The ground-state spin of Fe₇ as a sulfide-bridged vertex-sharing double cubane

All 7 sites are Fe³⁺ (s = 5/2). H = Σ J Sᵢ·Sⱼ over 12 bonds (model values, cm⁻¹):
J = 400 on 1–2, 1–3, 2–3, 5–6, 5–7, 6–7
J = 250 on 1–4, 2–4, 3–4, 4–5, 4–6, 4–7
Without diagonalizing, which total spin from 1/2 to 35/2 has the least energy E(S)? M is the total Sᶻ.

Bounds are rounded outwards (lower ones down, upper ones up). Differences and the percentage come from the printed bounds.

Lieb–Mattis fails on the loop 1–2–3–1, with its 3 antiferromagnetic bonds. A best collinear state turns 2, 4, 5 down and frustrates 1–3, 2–4, 4–5, 6–7, for an energy −24375 + 2×8125 = −8125 and |M| = 5/2.

S(A) sums the spins on the sites A, and a ⊗ b → c gives the sizes of two spins and of their sum. In a coupled state Sᵢ acts as gᵢS(A) (projection theorem), with g = 1 at first. Joining A to B adds the energy K times the product S(A)·S(B), where K = Σ J gᵢgⱼ over the bonds between them:
  S₁ with S₂, 5/2 ⊗ 5/2 → 2: product (6 − 8.75 − 8.75)/2 = −5.75, K = 400, energy −2300; g scales by 1/2 and 1/2.
  S(1,2) with S₃, 2 ⊗ 5/2 → 3/2: product (3.75 − 6 − 8.75)/2 = −5.5, K = 2×400×(1/2) = 400, energy −2200; g scales by (6 − 5.5)/3.75 = 2/15 and 13/15.
  S₅ with S₆, 5/2 ⊗ 5/2 → 2: product (6 − 8.75 − 8.75)/2 = −5.75, K = 400, energy −2300; g scales by 1/2 and 1/2.
  S(5,6) with S₇, 2 ⊗ 5/2 → 3/2: product (3.75 − 6 − 8.75)/2 = −5.5, K = 2×400×(1/2) = 400, energy −2200; g scales by (6 − 5.5)/3.75 = 2/15 and 13/15.
  S(1,2,3) with S(5,6,7), 3/2 ⊗ 3/2 → 3: product (12 − 3.75 − 3.75)/2 = 2.25, K = 0, energy 0; g scales by 1/2 and 1/2.
  S(1,2,3,5,6,7) with S₄, 3 ⊗ 5/2 → 1/2: product (0.75 − 12 − 8.75)/2 = −10, K = 4×250×(1/30) + 2×250×(13/30) = 250, energy −2500.
So min E ≤ −2×2300 − 2×2200 − 2500 = −11500, with S = 1/2. DMRG finds nothing lower, which leaves E(1/2) ≤ −11500. Any sector with a lower bound above that is out.

Split H − 750M into solvable pieces, whose minima add up to a lower bound. M′ is a piece's own M:
  75 S(1,2,3)² − 375M′ is least at spin 3/2: 75×3.75 − 375×(3/2) = −281.25; likewise S(5,6,7)²
  125 S(1,2,3,4)² − 375M′ is least at spin 1: 125×2 − 375×1 = −125; likewise S(4,5,6,7)²
Bonds in several pieces get their full J: 250 + 150 = 400 on 1–2 (and bonds equivalent by symmetry). The pieces' fields total 2×375 = 750 on every site. Subtract the squares' s(s+1) terms, 12687.5. The sum is −2×281.25 − 2×125 − 12687.5 = −13500, so at M = S, E(S) ≥ −13500 + 750S. That reaches −11500 at S ≈ 2.67, and excludes S ≥ 7/2.

A moment bound minimizes ⟨H⟩ requiring only ⟨O†O⟩ ≥ 0 for spin polynomials O of a given degree (at degree 3, scalars and vectors on connected sites), and that S² acts as S(S+1) in the moments used. Optimality adds two facts about a sector's lowest state: ⟨[H, Sᵢ·Sⱼ×Sₖ]⟩ = 0, and ⟨[O, [H, O]]⟩ ≥ 0 for O = Σ c Sᵢ·Sⱼ. Certified bounds on E(S) (costs are for S = 1/2), with a dash where one wasn't run:
S | multiplets | degree 1 (3 moments, <0.1 s) ≥ | degree 2 (19, <0.1 s) ≥ | + optimality (19, <0.1 s) ≥ | + degree 3 (62, 0.2 s) ≥ | trial ≤
1/2 | 1050 | −11866 | −11504 | −11504 | −11501 | −11500
3/2 | 1974 | −11724 | −11237 | −11237 | −11226 | −11124
5/2 | 2666 | −11376 | −10764 | – | – | –
The spins not listed are already excluded.

Degree 1 removes S = 5/2; degree 2 removes S = 3/2. E(1/2) is enclosed to 1 cm⁻¹ (0.0087% of 11500). So the ground state has S = 1/2, and not the collinear 5/2. The lowest level of another spin lies between −11226 + 11500 = 274 and −11124 + 11501 = 377 cm⁻¹ higher.

Uncertified, symmetrized ⟨Sᵢ·Sⱼ⟩ at S = 1/2 in the last relaxation (trial state in brackets), for one bond of each symmetry class: −3.75 (−3.75) on 1–2, −1.67 (−1.67) on 1–4.